Bounds on the spin states of a ligand-bridged pair of spin-1/2 ions

The cluster has three orbitals and four electrons, with model parameters in eV:
- ions A and B: orbital d₁ at ε = 0; U = 4
- ligand L: orbital p at ε = 0; no interaction
Each atom has Σ εᵢnᵢ + U Σ nᵢ↑nᵢ↓. The hopping −t Σσ (c†ᵢσ cⱼσ + h.c.) has t = 0.8 for A(d₁)–L(p) and B(d₁)–L(p).

E(S) is this finite model's lowest energy with total spin S. Which spin is lowest, and how much of the Hilbert space does a proof need?

Bounds are rounded outwards (lower ones down, upper ones up, after a tiny safety margin that can shift even round values). Unless stated otherwise, differences and percentages come from the printed numbers, and those marked ≤ are rounded up.

Write n(s) for an atom with n electrons and spin s. The atomic multiplets used below are
- A and B: 0(0) at 0; 1(1/2) at 0; 2(0) at 4
- L: 0 for any filling

Sort the states of spin S into classes by the multiplet on each atom, merging classes that differ by a symmetry of the bond pattern. If a state's parts have lengths xₖ, then ⟨H⟩ ≥ Σ fₖxₖ² − 2Σ τₖₗxₖxₗ, where fₖ is class k's atomic energy and τₖₗ, for l < k, is the norm of the hopping between two classes. So this comparison matrix's lowest eigenvalue bounds E(S) from below. The matrix has four classes for S = 0 and two classes for S = 1.

class | A L B | f | τ to earlier rows, S = 0 | τ to earlier rows, S = 1 | x² at the bound, S = 0 | true weight
1 | 1(1/2) 2(0) 1(1/2) | 0 | – | – | 0.908 | 0.908
2 | 2(0) 1(1/2) 1(1/2) | 4 | 1.13 to 1 | 1.13 to 1 | 0.083 | 0.083
3 | 2(0) 2(0) 0(0) | 4 | 1.13 to 2 | no such state | 0.006 | 0.006
4 | 2(0) 0(0) 2(0) | 8 | 1.60 to 2 | no such state | 0.003 | 0.003

With their entries unrounded, the matrices' lowest eigenvalues are at least −0.3422 and −0.2979. Next, keep all states below a cut in f. Alone they give an upper bound. Keeping their coupling to the rest, whose own block is replaced by floors from its comparison matrix, gives a lower bound. For S = 0 the cuts keep 1 and 5 of 6 states. The last row is a verified diagonalization, and the others took 0.02 s in all.

method | E(0) | E(1)
classes by charge alone | ≥ −0.343 | ≥ −0.298
classes by multiplet | ≥ −0.343 | ≥ −0.298
cut at 1 eV | [−0.343, 0.001] | [−0.298, 0.001]
cut at 6 eV | [−0.343, −0.318] | [−0.298, −0.297]
all states | [−0.3422, −0.3421] | [−0.2979, −0.2978]

For S = 0 the multiplet bound is tight to 10⁻⁶ eV before rounding. The ground state is a singlet, and the triplet is 44.2 to 44.4 meV higher. Given its upper bound, the rows down to classes by charge alone already exclude the other spin shown.

With every hopping scaled, the bound by multiplet and a numerical eigenvector give these brackets.

factor | E(0) | E(1) | width/|E(0)|
0.25 | [−0.02010, −0.02009] | [−0.01991, −0.01990] | ≤0.05%
0.5 | [−0.08156, −0.08155] | [−0.07847, −0.07846] | ≤0.02%
1.5 | [−0.80967, −0.80966] | [−0.62298, −0.62297] | ≤0.01%
2 | [−1.47833, −1.47832] | [−1.01994, −1.01993] | ≤0.01%